# A lower bound for every wave function made of electron pairs in fixed orbitals: 12 electrons in 9 orbitals of oxamide with its O6–C4–N5–H9 dihedral at 90°

Oxamide (C₂H₄N₂O₂, SMILES NC(=O)C(N)=O, with its heavy atoms numbered from the left), turned about its C4–N5 bond so that the dihedral O6–C4–N5–H9 is 90° (from 0°). Bond lengths in Å: C4–N5 1.34; C4–O6 1.21; N5–H10 1.01. We keep 12 electrons in 9 localized RHF/6-31G orbitals, and freeze the other 34. Filled in the mean field: 1 = σ(C4–N5), 2 = sp(O6), 3 = σ(N5–H10), 4 = π(C4–O6), 5 = p(O6), 6 = p(N5). Empty: 7 = π*(C4–O6), 8 = σ*(N5–H10), 9 = σ*(C4–N5). Only h_pp and the Coulomb and exchange integrals are kept, as no others matter below.

H = Σ h_pq E_pq + ½ Σ (pq|rs) (E_pq E_rs − δ_qr E_ps), where E_pq = a†_p↑ a_q↑ + a†_p↓ a_q↓. It is defined by these rounded integrals, in units of 10 millihartree, with h_pq = h_qp and (pq|rs) = (qp|rs) = (rs|pq). Any others are zero.
h11 = −564, h22 = −547, h33 = −485, h44 = −502, h55 = −523, h66 = −462, h77 = −463, h88 = −365, h99 = −444
(11|11) = 79, (11|22) = 26, (11|33) = 48, (11|44) = 36, (11|55) = 30, (11|66) = 56, (11|77) = 45, (11|88) = 45, (11|99) = 71, (22|22) = 88, (22|33) = 19, (22|44) = 58, (22|55) = 72, (22|66) = 21, (22|77) = 49, (22|88) = 18, (22|99) = 29, (33|33) = 75, (33|44) = 23, (33|55) = 21, (33|66) = 55, (33|77) = 28, (33|88) = 67, (33|99) = 47, (44|44) = 57, (44|55) = 57, (44|66) = 26, (44|77) = 52, (44|88) = 22, (44|99) = 38, (55|55) = 75, (55|66) = 24, (55|77) = 49, (55|88) = 20, (55|99) = 33, (66|66) = 64, (66|77) = 31, (66|88) = 50, (66|99) = 53, (77|77) = 56, (77|88) = 26, (77|99) = 48, (88|88) = 67, (88|99) = 44, (99|99) = 70
(13|13) = 2, (14|14) = 1, (16|16) = 5, (17|17) = 2, (18|18) = 2, (19|19) = 17, (24|24) = 7, (25|25) = 11, (27|27) = 5, (29|29) = 1, (36|36) = 5, (37|37) = 1, (38|38) = 17, (39|39) = 2, (45|45) = 3, (47|47) = 16, (49|49) = 1, (57|57) = 1, (59|59) = 2, (68|68) = 2, (69|69) = 3, (78|78) = 1, (79|79) = 3, (89|89) = 2

Proved bounds are rounded outwards, the gaps between them come from the printed numbers, and a number after “at most” is rounded up. Means, estimates and other approximate numbers below are rounded one at a time, so a list of them can miss its exact total in the last digit, and one that shows as zero may just be small.

Let E be the lowest energy of 12 electrons among states in which each of these orbitals is either empty or doubly occupied (seniority zero). They include perfect pairing, the antisymmetrized geminal power and pair coupled cluster in these orbitals, so a lower bound on E limits the expectation value of H in any of those wave functions.

## Pairs as hard-core bosons

Let b_p = a_p↓ a_p↑ and N_p = b_p†b_p, which is 0 or 1. The b of different orbitals commute, and b_p b_p† = 1 − N_p. On these states
H = Σ_p (2 h_pp + (pp|pp)) N_p + Σ_{p<q} (4 (pp|qq) − 2 K_pq) N_p N_q + Σ_{p<q} K_pq (b_p†b_q + b_q†b_p),
with K_pq = (pq|pq). Count departures from the mean-field state Φ by x_i = 1 − N_i for its filled orbitals and x_a = N_a for its empty ones. Then the first two sums are
D = −3508 + 281 x1 + 258 x2 + 245 x3 + 169 x4 + 183 x5 + 152 x6 + 96 x7 + 183 x8 + 214 x9 + 104 x1x2 + 188 x1x3 + 142 x1x4 + 120 x1x5 + 214 x1x6 − 176 x1x7 − 176 x1x8 − 250 x1x9 + 76 x2x3 + 218 x2x4 + 266 x2x5 + 84 x2x6 − 186 x2x7 − 72 x2x8 − 114 x2x9 + 92 x3x4 + 84 x3x5 + 210 x3x6 − 110 x3x7 − 234 x3x8 − 184 x3x9 + 222 x4x5 + 104 x4x6 − 176 x4x7 − 88 x4x8 − 150 x4x9 + 96 x5x6 − 194 x5x7 − 80 x5x8 − 128 x5x9 − 124 x6x7 − 196 x6x8 − 206 x6x9 + 102 x7x8 + 186 x7x9 + 172 x8x9

## A trial state

Moving a pair from i to a raises D by some Δ. If that were the only excitation, it would have the amplitude −t, with t = K/(Δ/2 + √(Δ²/4 + K²)), and would lower the energy by K t. These are the main ones. Of the 14 excitations with a nonzero K, we keep only the ten with the largest t.

| i → a | K | Δ | t | K t |
| --- | --- | --- | --- | --- |
| 1 → 7 | 2 | 201 | 0.010 | 0.02 |
| 1 → 9 | 17 | 245 | 0.069 | 1.17 |
| 2 → 7 | 5 | 168 | 0.030 | 0.15 |
| 3 → 8 | 17 | 194 | 0.087 | 1.48 |
| 3 → 9 | 2 | 275 | 0.007 | 0.01 |
| 4 → 7 | 16 | 89 | 0.1743 | 2.79 |
| 5 → 7 | 1 | 85 | 0.012 | 0.01 |
| 5 → 9 | 2 | 269 | 0.007 | 0.01 |
| 6 → 8 | 2 | 139 | 0.014 | 0.03 |
| 6 → 9 | 3 | 160 | 0.019 | 0.06 |

Tuning the amplitudes numerically for the lowest energy gives
ψ = exp(−0.01 b7†b1 − 0.07 b9†b1 − 0.02 b7†b2 − 0.09 b8†b3 − 0.01 b9†b3 − 0.17 b7†b4 − 0.01 b9†b5 − 0.01 b8†b6 − 0.02 b9†b6) Φ.
Summing exactly over its 45 configurations gives ⟨x⟩ ≈ (0.005, 0.000, 0.008, 0.028, 0.000, 0.000, 0.029, 0.008, 0.005). D has the mean −3502.53 and the hops −11.07, both rounded up, so E ≤ −3513.60.

## A nearly linear bound on D

The squares will need a positive multiple of each x, so first get rid of most of D's products. They are large, but they are nearly those of the square of the total charge. With y_i = −x_i and y_a = x_a, the sum Σ y is zero, so we may subtract (Σ λ_p y_p)(Σ y). That takes λ_p + λ_q from the coefficient of each y_p y_q, and λ_p from that of x_p, as x² = x. If every y_p y_q had the same coefficient, taking each λ to be half of it would remove them all. In general we tune the λ numerically for the best final bound, together with the bounds on the products that remain. That tuning allows the square of any combination of the b, or of the b†, and not only the simpler squares in the next section. Tuning the λ, with general squares and nothing rounded, reaches a lower bound of about −3513.86 (computed, not proved). With
λ = (123, 9, 63, 29, 21, 75, 49, 53, 121),
D = −3508 + 158 x1 + 249 x2 + 182 x3 + 140 x4 + 162 x5 + 77 x6 + 47 x7 + 130 x8 + 93 x9 − 28 x1x2 + 2 x1x3 − 10 x1x4 − 24 x1x5 + 16 x1x6 − 4 x1x7 − 6 x1x9 + 4 x2x3 + 180 x2x4 + 236 x2x5 − 128 x2x7 − 10 x2x8 + 16 x2x9 + 72 x3x6 + 2 x3x7 − 118 x3x8 + 172 x4x5 − 98 x4x7 − 6 x4x8 − 124 x5x7 − 6 x5x8 + 14 x5x9 − 68 x6x8 − 10 x6x9 + 16 x7x9 − 2 x8x9
Keep each positive product k_ia x_i x_a whose filled and empty orbitals are joined by a hop, and drop the other positive products. Bound each negative one by its own x, using x_p (1 − x_q) ≥ 0:
−28 x1x2 ≥ −28 x2, −10 x1x4 ≥ −10 x1, −24 x1x5 ≥ −24 x5, −4 x1x7 ≥ −4 x1, −6 x1x9 ≥ −6 x1, −128 x2x7 ≥ −128 x2, −10 x2x8 ≥ −10 x2, −118 x3x8 ≥ −118 x3, −98 x4x7 ≥ −98 x4, −6 x4x8 ≥ −6 x8, −124 x5x7 ≥ −124 x5, −6 x5x8 ≥ −6 x5, −68 x6x8 ≥ −68 x6, −10 x6x9 ≥ −10 x6, −2 x8x9 ≥ −2 x9
That leaves
D ≥ −3508 + 138 x1 + 83 x2 + 64 x3 + 42 x4 + 8 x5 − x6 + 47 x7 + 124 x8 + 91 x9 + 16 x2x9 + 2 x3x7 + 14 x5x9

## Squares that vanish to first order

To first order in its amplitudes, a state like ψ is annihilated by B_i = b_i† + Σ_a t_ia b_a† and by B_a = b_a + Σ_i t_ia b_i. Subtract Σ z_p B_p†B_p from H. Subtract the square of b_i†b_a + t_ia too, with the weight k_ia, which uses up a kept product and costs k_ia t_ia². That removes the hop between i and a exactly if t_ia = K_ia/(z_i + z_a + k_ia). The squares of the B also contain z_p x_p + r_p (1 − x_p), where r_p = Σ_q z_q t_pq², which we round up, and the r are what lowers the bound. A hop c between two filled or two empty orbitals becomes a square when |c| (x_p + x_q) is added, so that is taken from the x too. The z should be as large as all this allows. Subtracting μ Σ y trades the filled orbitals' coefficients against the empty ones'. The numerically tuned value μ = 28 leaves room for
z = (158.5, 93.1, 86, 60, 21.9, 17.3, 18, 94, 59.4)
B1 = b1† + (2/176.5) b7† + (2/252.5) b8† + (17/217.9) b9†
B2 = b2† + (5/111.1) b7† + (1/168.5) b9†
B3 = b3† + (1/106) b7† + (17/180) b8† + (2/145.4) b9†
B4 = b4† + (16/78) b7† + (1/119.4) b9†
B5 = b5† + (1/39.9) b7† + (2/95.3) b9†
B6 = b6† + (2/111.3) b8† + (3/76.7) b9†
B7 = b7 + (2/176.5) b1 + (5/111.1) b2 + (1/106) b3 + (16/78) b4 + (1/39.9) b5
B8 = b8 + (2/252.5) b1 + (17/180) b3 + (2/111.3) b6
B9 = b9 + (17/217.9) b1 + (1/168.5) b2 + (2/145.4) b3 + (1/119.4) b4 + (2/95.3) b5 + (3/76.7) b6

The squares' cross terms also change the hops between two filled or two empty orbitals, to c = K_pq − Σ_s z_s t_ps t_qs. The table below adds up their unrounded sizes for each orbital, and rounds up. The c are about
−0.04 for 1–2, 1.86 for 1–3, 0.92 for 1–4, −0.10 for 1–5, 4.81 for 1–6, −0.01 for 2–3, 6.83 for 2–4, 10.97 for 2–5, −0.01 for 2–6, −0.04 for 3–4, −0.02 for 3–5, 4.81 for 3–6, 2.90 for 4–5, −0.02 for 4–6, −0.05 for 5–6, 0.91 for 7–8, 2.71 for 7–9, 1.78 for 8–9

| orbital | coefficient of x, with μ | z | r | sizes of its leftover hops | what is left |
| --- | --- | --- | --- | --- | --- |
| 1 | 166 | 158.5 | 0.37 | 7.73 | 0.14 |
| 2 | 111 | 93.1 | 0.039 | 17.87 | 0.069 |
| 3 | 92 | 86 | 0.852 | 6.75 | 0.102 |
| 4 | 70 | 60 | 0.762 | 10.71 | 0.052 |
| 5 | 36 | 21.9 | 0.038 | 14.05 | 0.088 |
| 6 | 27 | 17.3 | 0.122 | 9.7 | 0.122 |
| 7 | 19 | 18 | 2.755 | 3.62 | 0.135 |
| 8 | 96 | 94 | 0.783 | 2.69 | 0.093 |
| 9 | 63 | 59.4 | 1.025 | 4.49 | 0.135 |

No leftover is negative. The terms k t² add up to at most 0.007. Hence E ≥ −3508 − 0.37 − 0.039 − 0.852 − 0.762 − 0.038 − 0.122 − 2.755 − 0.783 − 1.025 − 0.007 = −3514.753.

The lower bound is at most 1.16 below the upper bound. Evaluating each nonnegative part in ψ shows where that slack lies.

| part | slack |
| --- | --- |
| the squares for the filled orbitals | 0.19 |
| the squares for the empty orbitals | 0.10 |
| the squares for the leftover hops | 0.64 |
| the squares of the b_i†b_a + t | 0.00 |
| the products that were dropped or bounded | 0.20 |
| the leftover terms in x, and rounding | 0.01 |
| rounding of the total and of the rows above | 0.02 |

## Putting the other hops to work

A hop K between two filled or two empty orbitals was paid for by the plain square of b_p + b_q or its adjoint, which doesn't vanish on ψ. Use the square of B_p + B_q instead. It pays for part of the main hops as well, and should win back up to about K Σ_s (t_ps + t_qs)².

| hop | K | estimated gain |
| --- | --- | --- |
| 1–3 | 2 | 0.04 |
| 1–4 | 1 | 0.05 |
| 1–6 | 5 | 0.07 |
| 2–4 | 7 | 0.44 |
| 2–5 | 11 | 0.06 |
| 3–6 | 5 | 0.08 |
| 4–5 | 3 | 0.16 |
| 7–8 | 1 | 0.06 |
| 7–9 | 3 | 0.18 |
| 8–9 | 2 | 0.05 |

Do this for 1–3, 1–4, 1–6, 2–4, 2–5, 3–6, 4–5, 7–8, 7–9 and 8–9. So subtract Σ Z_pq B_p†B_q, where the matrix Z has z on its diagonal and these K off it, and is positive definite. The amplitudes must now solve Σ_j Z_ij t_ja + Σ_b t_ib Z_ba + k_ia t_ia = K_ia, and r_p = Σ t_pq Z_qs t_sp. With μ = 25, take
z = (162.8, 107.7, 89.4, 67.3, 32.8, 23.7, 23.9, 99.4, 66.5)
B1 = b1† + 0.0086 b7† + 0.0061 b8† + 0.0733 b9†
B2 = b2† + 0.0285 b7† − 0.0001 b8† + 0.0037 b9†
B3 = b3† + 0.0077 b7† + 0.0895 b8† + 0.0097 b9†
B4 = b4† + 0.173 b7† − 0.0011 b8† + 0.0025 b9†
B5 = b5† + 0.002 b7† − 0.0002 b8† + 0.0172 b9†
B6 = b6† − 0.0038 b7† + 0.0119 b8† + 0.0285 b9†
B7 = b7 + 0.0086 b1 + 0.0285 b2 + 0.0077 b3 + 0.173 b4 + 0.002 b5 − 0.0038 b6
B8 = b8 + 0.0061 b1 − 0.0001 b2 + 0.0895 b3 − 0.0011 b4 − 0.0002 b5 + 0.0119 b6
B9 = b9 + 0.0733 b1 + 0.0037 b2 + 0.0097 b3 + 0.0025 b4 + 0.0172 b5 + 0.0285 b6

The squares' cross terms also change the hops between two filled or two empty orbitals, to c = K_pq − Z_pq − Σ t_ps Z_su t_uq. The table below adds up their unrounded sizes for each orbital, and rounds up. The c are about
−0.03 for 1–2, −0.12 for 1–3, −0.09 for 1–4, −0.09 for 1–5, −0.15 for 1–6, −0.01 for 2–3, −0.12 for 2–4, −0.01 for 2–5, −0.01 for 2–6, −0.04 for 3–4, −0.01 for 3–5, −0.13 for 3–6, −0.02 for 4–5, 0.00 for 4–6, −0.03 for 5–6, −0.06 for 7–8, −0.18 for 7–9, −0.19 for 8–9

| orbital | coefficient of x, with μ | z | r | sizes of its leftover hops | what is left |
| --- | --- | --- | --- | --- | --- |
| 1 | 163 | 162.8 | 0.369 | 0.47 | 0.099 |
| 2 | 108 | 107.7 | 0.021 | 0.18 | 0.141 |
| 3 | 89 | 89.4 | 0.81 | 0.32 | 0.09 |
| 4 | 67 | 67.3 | 0.719 | 0.28 | 0.139 |
| 5 | 33 | 32.8 | 0.02 | 0.16 | 0.06 |
| 6 | 24 | 23.7 | 0.07 | 0.33 | 0.04 |
| 7 | 22 | 23.9 | 2.195 | 0.24 | 0.055 |
| 8 | 99 | 99.4 | 0.74 | 0.25 | 0.09 |
| 9 | 66 | 66.5 | 0.943 | 0.38 | 0.063 |

No leftover is negative. Rounding the amplitudes leaves hops between filled and empty orbitals whose sizes add up to at most 0.069. The terms k t² add up to at most 0.005. Hence E ≥ −3508 − 0.369 − 0.021 − 0.81 − 0.719 − 0.02 − 0.07 − 2.195 − 0.74 − 0.943 − 0.069 − 0.005 = −3513.961.

The lower bound is at most 0.37 below the upper bound. Evaluating each nonnegative part in ψ shows where that slack lies.

| part | slack |
| --- | --- |
| the squares for the filled orbitals | 0.03 |
| the squares for the empty orbitals | 0.02 |
| the squares for the leftover hops | 0.02 |
| the squares of the b_i†b_a + t | 0.00 |
| the products that were dropped or bounded | 0.20 |
| the leftover terms in x, and rounding | 0.08 |
| rounding of the total and of the rows above | 0.02 |

## Testing a natural-orbital functional

Piris's functional PNOF7 prescribes the means of x_p x_q and b_p†b_q directly, without a wave function. Pair the orbitals as 1–9, 3–8 and 4–7, and let φ_p = √(⟨x_p⟩(1 − ⟨x_p⟩)). The two orbitals of a pair are excited together, with ⟨b_i†b_a⟩ = −φ_i. Orbitals of different pairs are excited independently, and yet have ⟨b_p†b_q⟩ = −φ_p φ_q. With ⟨x⟩ = 0.006, 0.008 and 0.032 for the pairs, which is near its minimum, and 0 for any other orbital, its energy is about −3513.78. That is above the proved bound, so this test doesn't rule these means out.

## Result

So, rounding outwards, −3513.97 ≤ E ≤ −3513.60 is proved for this Hamiltonian. The window is 0.37 wide (about 3.7 millihartree), against the 5.6 by which the upper bound lies below the mean-field determinant. Diagonalizing in floating point gives E ≈ −3513.64, which isn't part of the proof.

# The same method for 12 electrons in 9 orbitals of oxamide with its O6–C4–N5–H9 dihedral at 180°

Oxamide (C₂H₄N₂O₂, SMILES NC(=O)C(N)=O, with its heavy atoms numbered from the left), turned about its C4–N5 bond so that the dihedral O6–C4–N5–H9 is 180° (from 0°). Bond lengths in Å: C4–N5 1.34; C4–O6 1.22; N5–H10 1.01. We keep 12 electrons in 9 localized RHF/6-31G orbitals, and freeze the other 34. Filled in the mean field: 1 = σ(C4–N5), 2 = sp(O6), 3 = σ(N5–H10), 4 = π(C4–O6), 5 = p(O6), 6 = p(N5). Empty: 7 = π*(N5–C4–O6), 8 = σ*(N5–H10), 9 = σ*(C4–N5). Only h_pp and the Coulomb and exchange integrals are kept, as no others matter below.

H = Σ h_pq E_pq + ½ Σ (pq|rs) (E_pq E_rs − δ_qr E_ps), where E_pq = a†_p↑ a_q↑ + a†_p↓ a_q↓. It is defined by these rounded integrals, in units of 10 millihartree, with h_pq = h_qp and (pq|rs) = (qp|rs) = (rs|pq). Any others are zero.
h11 = −563, h22 = −552, h33 = −492, h44 = −511, h55 = −524, h66 = −462, h77 = −456, h88 = −371, h99 = −443
(11|11) = 80, (11|22) = 26, (11|33) = 48, (11|44) = 34, (11|55) = 30, (11|66) = 56, (11|77) = 48, (11|88) = 45, (11|99) = 71, (22|22) = 87, (22|33) = 20, (22|44) = 61, (22|55) = 70, (22|66) = 22, (22|77) = 44, (22|88) = 20, (22|99) = 30, (33|33) = 77, (33|44) = 23, (33|55) = 23, (33|66) = 53, (33|77) = 32, (33|88) = 68, (33|99) = 47, (44|44) = 60, (44|55) = 59, (44|66) = 27, (44|77) = 49, (44|88) = 22, (44|99) = 37, (55|55) = 73, (55|66) = 25, (55|77) = 44, (55|88) = 22, (55|99) = 34, (66|66) = 59, (66|77) = 38, (66|88) = 48, (66|99) = 53, (77|77) = 53, (77|88) = 30, (77|99) = 50, (88|88) = 67, (88|99) = 43, (99|99) = 69
(13|13) = 2, (14|14) = 1, (16|16) = 6, (17|17) = 2, (18|18) = 2, (19|19) = 17, (24|24) = 8, (25|25) = 11, (27|27) = 4, (29|29) = 1, (36|36) = 4, (37|37) = 1, (38|38) = 17, (39|39) = 2, (45|45) = 3, (46|46) = 1, (47|47) = 14, (49|49) = 1, (57|57) = 1, (59|59) = 2, (67|67) = 7, (68|68) = 2, (69|69) = 3, (78|78) = 1, (79|79) = 3, (89|89) = 2

Let E be the lowest energy of 12 electrons among states in which each of these orbitals is either empty or doubly occupied (seniority zero).

## Pairs as hard-core bosons

On these states
H = Σ_p (2 h_pp + (pp|pp)) N_p + Σ_{p<q} (4 (pp|qq) − 2 K_pq) N_p N_q + Σ_{p<q} K_pq (b_p†b_q + b_q†b_p),
with K_pq = (pq|pq). Count departures from the mean-field state Φ by x_i = 1 − N_i for its filled orbitals and x_a = N_a for its empty ones. Then the first two sums are
D = −3536 + 288 x1 + 259 x2 + 251 x3 + 172 x4 + 175 x5 + 155 x6 + 103 x7 + 183 x8 + 219 x9 + 104 x1x2 + 188 x1x3 + 134 x1x4 + 120 x1x5 + 212 x1x6 − 188 x1x7 − 176 x1x8 − 250 x1x9 + 80 x2x3 + 228 x2x4 + 258 x2x5 + 88 x2x6 − 168 x2x7 − 80 x2x8 − 118 x2x9 + 92 x3x4 + 92 x3x5 + 204 x3x6 − 126 x3x7 − 238 x3x8 − 184 x3x9 + 230 x4x5 + 106 x4x6 − 168 x4x7 − 88 x4x8 − 146 x4x9 + 100 x5x6 − 174 x5x7 − 88 x5x8 − 132 x5x9 − 138 x6x7 − 188 x6x8 − 206 x6x9 + 118 x7x8 + 194 x7x9 + 168 x8x9

## A trial state

Of the 15 excitations with a nonzero K, we keep only the ten with the largest t.

| i → a | K | Δ | t | K t |
| --- | --- | --- | --- | --- |
| 1 → 7 | 2 | 203 | 0.010 | 0.02 |
| 1 → 9 | 17 | 257 | 0.066 | 1.12 |
| 2 → 7 | 4 | 194 | 0.021 | 0.08 |
| 3 → 8 | 17 | 196 | 0.086 | 1.46 |
| 4 → 7 | 14 | 107 | 0.1287 | 1.80 |
| 5 → 7 | 1 | 104 | 0.010 | 0.01 |
| 5 → 9 | 2 | 262 | 0.008 | 0.02 |
| 6 → 7 | 7 | 120 | 0.058 | 0.41 |
| 6 → 8 | 2 | 150 | 0.013 | 0.03 |
| 6 → 9 | 3 | 168 | 0.018 | 0.05 |

Tuning the amplitudes numerically for the lowest energy gives
ψ = exp(−0.01 b7†b1 − 0.07 b9†b1 − 0.02 b7†b2 − 0.09 b8†b3 − 0.13 b7†b4 − 0.01 b9†b5 − 0.06 b7†b6 − 0.01 b8†b6 − 0.01 b9†b6) Φ.
Summing exactly over its 45 configurations gives ⟨x⟩ ≈ (0.005, 0.000, 0.008, 0.017, 0.000, 0.004, 0.021, 0.008, 0.005). D has the mean −3530.825 and the hops −10.036, both rounded up, so E ≤ −3540.86.

## A nearly linear bound on D

With y_i = −x_i and y_a = x_a, the sum Σ y is zero, so we may subtract (Σ λ_p y_p)(Σ y). Tuning the λ, with general squares and nothing rounded, reaches a lower bound of about −3541.39 (computed, not proved). With
λ = (113, 3, 71, 21, 15, 85, 55, 67, 125),
D = −3536 + 175 x1 + 256 x2 + 180 x3 + 151 x4 + 160 x5 + 70 x6 + 48 x7 + 116 x8 + 94 x9 − 12 x1x2 + 4 x1x3 − 8 x1x5 + 14 x1x6 − 20 x1x7 + 4 x1x8 − 12 x1x9 + 6 x2x3 + 204 x2x4 + 240 x2x5 − 110 x2x7 − 10 x2x8 + 10 x2x9 + 6 x3x5 + 48 x3x6 − 100 x3x8 + 12 x3x9 + 194 x4x5 − 92 x4x7 − 104 x5x7 − 6 x5x8 + 8 x5x9 + 2 x6x7 − 36 x6x8 + 4 x6x9 − 4 x7x8 + 14 x7x9 − 24 x8x9
Keep each positive product k_ia x_i x_a whose filled and empty orbitals are joined by a hop, and drop the other positive products. Bound each negative one by its own x, using x_p (1 − x_q) ≥ 0:
−12 x1x2 ≥ −12 x2, −8 x1x5 ≥ −8 x5, −20 x1x7 ≥ −20 x1, −12 x1x9 ≥ −12 x1, −110 x2x7 ≥ −110 x2, −10 x2x8 ≥ −10 x2, −100 x3x8 ≥ −100 x3, −92 x4x7 ≥ −92 x4, −104 x5x7 ≥ −104 x5, −6 x5x8 ≥ −6 x5, −36 x6x8 ≥ −36 x6, −4 x7x8 ≥ −4 x8, −24 x8x9 ≥ −24 x9
That leaves
D ≥ −3536 + 143 x1 + 124 x2 + 80 x3 + 59 x4 + 42 x5 + 34 x6 + 48 x7 + 112 x8 + 70 x9 + 4 x1x8 + 10 x2x9 + 12 x3x9 + 8 x5x9 + 2 x6x7 + 4 x6x9

## Squares that vanish to first order

Subtract Σ z_p B_p†B_p from H. Subtract the square of b_i†b_a + t_ia too, with the weight k_ia, which uses up a kept product and costs k_ia t_ia². That removes the hop between i and a exactly if t_ia = K_ia/(z_i + z_a + k_ia). The numerically tuned value μ = 11 leaves room for
z = (145.6, 115.9, 86, 58.5, 38.8, 35, 35.1, 99, 55.6)
B1 = b1† + (2/180.7) b7† + (2/248.6) b8† + (17/201.2) b9†
B2 = b2† + (4/151) b7† + (1/181.5) b9†
B3 = b3† + (1/121.1) b7† + (17/185) b8† + (2/153.6) b9†
B4 = b4† + (14/93.6) b7† + (1/114.1) b9†
B5 = b5† + (1/73.9) b7† + (2/102.4) b9†
B6 = b6† + (7/72.1) b7† + (2/134) b8† + (3/94.6) b9†
B7 = b7 + (2/180.7) b1 + (4/151) b2 + (1/121.1) b3 + (14/93.6) b4 + (1/73.9) b5 + (7/72.1) b6
B8 = b8 + (2/248.6) b1 + (17/185) b3 + (2/134) b6
B9 = b9 + (17/201.2) b1 + (1/181.5) b2 + (2/153.6) b3 + (1/114.1) b4 + (2/102.4) b5 + (3/94.6) b6

The squares' cross terms also change the hops between two filled or two empty orbitals, to c = K_pq − Σ_s z_s t_ps t_qs. The table below adds up their unrounded sizes for each orbital, and rounds up. The c are about
−0.04 for 1–2, 1.86 for 1–3, 0.90 for 1–4, −0.10 for 1–5, 5.80 for 1–6, −0.01 for 2–3, 7.86 for 2–4, 10.98 for 2–5, −0.10 for 2–6, −0.05 for 3–4, −0.02 for 3–5, 3.81 for 3–6, 2.92 for 4–5, 0.47 for 4–6, −0.08 for 5–6, 0.87 for 7–8, 2.64 for 7–9, 1.78 for 8–9

| orbital | coefficient of x, with μ | z | r | sizes of its leftover hops | what is left |
| --- | --- | --- | --- | --- | --- |
| 1 | 154 | 145.6 | 0.408 | 8.7 | 0.108 |
| 2 | 135 | 115.9 | 0.027 | 18.99 | 0.137 |
| 3 | 91 | 86 | 0.848 | 5.76 | 0.088 |
| 4 | 70 | 58.5 | 0.79 | 12.21 | 0.08 |
| 5 | 53 | 38.8 | 0.028 | 14.1 | 0.128 |
| 6 | 45 | 35 | 0.409 | 10.27 | 0.139 |
| 7 | 37 | 35.1 | 1.751 | 3.52 | 0.131 |
| 8 | 101 | 99 | 0.744 | 2.66 | 0.084 |
| 9 | 59 | 55.6 | 1.113 | 4.43 | 0.083 |

No leftover is negative. The terms k t² add up to at most 0.029. Hence E ≥ −3536 − 0.408 − 0.027 − 0.848 − 0.79 − 0.028 − 0.409 − 1.751 − 0.744 − 1.113 − 0.029 = −3542.147.

The lower bound is at most 1.29 below the upper bound.

| part | slack |
| --- | --- |
| the squares for the filled orbitals | 0.17 |
| the squares for the empty orbitals | 0.16 |
| the squares for the leftover hops | 0.53 |
| the squares of the b_i†b_a + t | 0.01 |
| the products that were dropped or bounded | 0.40 |
| the leftover terms in x, and rounding | 0.01 |
| rounding of the total and of the rows above | 0.01 |

## Putting the other hops to work

A hop K between two filled or two empty orbitals was paid for by the plain square of b_p + b_q or its adjoint, which doesn't vanish on ψ. Use the square of B_p + B_q instead.

| hop | K | estimated gain |
| --- | --- | --- |
| 1–3 | 2 | 0.04 |
| 1–4 | 1 | 0.03 |
| 1–6 | 6 | 0.15 |
| 2–4 | 8 | 0.25 |
| 2–5 | 11 | 0.02 |
| 3–6 | 4 | 0.10 |
| 4–5 | 3 | 0.08 |
| 4–6 | 1 | 0.06 |
| 7–8 | 1 | 0.05 |
| 7–9 | 3 | 0.16 |
| 8–9 | 2 | 0.04 |

Do this for 1–3, 1–4, 1–6, 2–4, 2–5, 3–6, 4–5, 4–6, 7–8, 7–9 and 8–9. So subtract Σ Z_pq B_p†B_q, where the matrix Z has z on its diagonal and these K off it, and is positive definite. The amplitudes must now solve Σ_j Z_ij t_ja + Σ_b t_ib Z_ba + k_ia t_ia = K_ia, and r_p = Σ t_pq Z_qs t_sp. With μ = 8, take
z = (150.8, 131.7, 88.4, 66.9, 49.8, 41.4, 41, 104.3, 62.5)
B1 = b1† + 0.006 b7† + 0.0062 b8† + 0.0789 b9†
B2 = b2† + 0.0169 b7† − 0.0001 b8† + 0.0036 b9†
B3 = b3† + 0.0043 b7† + 0.0878 b8† + 0.0096 b9†
B4 = b4† + 0.1275 b7† − 0.0009 b8† + 0.0034 b9†
B5 = b5† + 0.0042 b7† − 0.0002 b8† + 0.0161 b9†
B6 = b6† + 0.0799 b7† + 0.0102 b8† + 0.0206 b9†
B7 = b7 + 0.006 b1 + 0.0169 b2 + 0.0043 b3 + 0.1275 b4 + 0.0042 b5 + 0.0799 b6
B8 = b8 + 0.0062 b1 − 0.0001 b2 + 0.0878 b3 − 0.0009 b4 − 0.0002 b5 + 0.0102 b6
B9 = b9 + 0.0789 b1 + 0.0036 b2 + 0.0096 b3 + 0.0034 b4 + 0.0161 b5 + 0.0206 b6

The squares' cross terms also change the hops between two filled or two empty orbitals, to c = K_pq − Z_pq − Σ t_ps Z_su t_uq. The table below adds up their unrounded sizes for each orbital, and rounds up. The c are about
−0.03 for 1–2, −0.12 for 1–3, −0.08 for 1–4, −0.08 for 1–5, −0.15 for 1–6, −0.01 for 2–3, −0.09 for 2–4, −0.01 for 2–5, −0.06 for 2–6, −0.03 for 3–4, −0.01 for 3–5, −0.13 for 3–6, −0.03 for 4–5, −0.43 for 4–6, −0.04 for 5–6, −0.10 for 7–8, −0.25 for 7–9, −0.18 for 8–9

| orbital | coefficient of x, with μ | z | r | sizes of its leftover hops | what is left |
| --- | --- | --- | --- | --- | --- |
| 1 | 151 | 150.8 | 0.4 | 0.46 | 0.14 |
| 2 | 132 | 131.7 | 0.013 | 0.2 | 0.113 |
| 3 | 88 | 88.4 | 0.815 | 0.31 | 0.105 |
| 4 | 67 | 66.9 | 0.67 | 0.67 | 0.1 |
| 5 | 50 | 49.8 | 0.018 | 0.18 | 0.038 |
| 6 | 42 | 41.4 | 0.312 | 0.82 | 0.092 |
| 7 | 40 | 41 | 1.468 | 0.36 | 0.108 |
| 8 | 104 | 104.3 | 0.702 | 0.29 | 0.112 |
| 9 | 62 | 62.5 | 1.007 | 0.44 | 0.067 |

No leftover is negative. Rounding the amplitudes leaves hops between filled and empty orbitals whose sizes add up to at most 0.085. The terms k t² add up to at most 0.018. Hence E ≥ −3536 − 0.4 − 0.013 − 0.815 − 0.67 − 0.018 − 0.312 − 1.468 − 0.702 − 1.007 − 0.085 − 0.018 = −3541.508.

The lower bound is at most 0.65 below the upper bound.

| part | slack |
| --- | --- |
| the squares for the filled orbitals | 0.06 |
| the squares for the empty orbitals | 0.06 |
| the squares for the leftover hops | 0.02 |
| the squares of the b_i†b_a + t | 0.00 |
| the products that were dropped or bounded | 0.40 |
| the leftover terms in x, and rounding | 0.10 |
| rounding of the total and of the rows above | 0.01 |

## Testing a natural-orbital functional

Piris's functional PNOF7 prescribes the means of x_p x_q and b_p†b_q directly, without a wave function. Pair the orbitals as 1–9, 3–8 and 4–7, and let φ_p = √(⟨x_p⟩(1 − ⟨x_p⟩)). With ⟨x⟩ = 0.005, 0.008 and 0.018 for the pairs, which is near its minimum, and 0 for any other orbital, its energy is about −3540.65. That is above the proved bound, so this test doesn't rule these means out.

## Result

So, rounding outwards, −3541.51 ≤ E ≤ −3540.86 is proved for this Hamiltonian. The window is 0.65 wide (about 6.5 millihartree), against the 4.86 by which the upper bound lies below the mean-field determinant. Diagonalizing in floating point gives E ≈ −3540.91, which isn't part of the proof.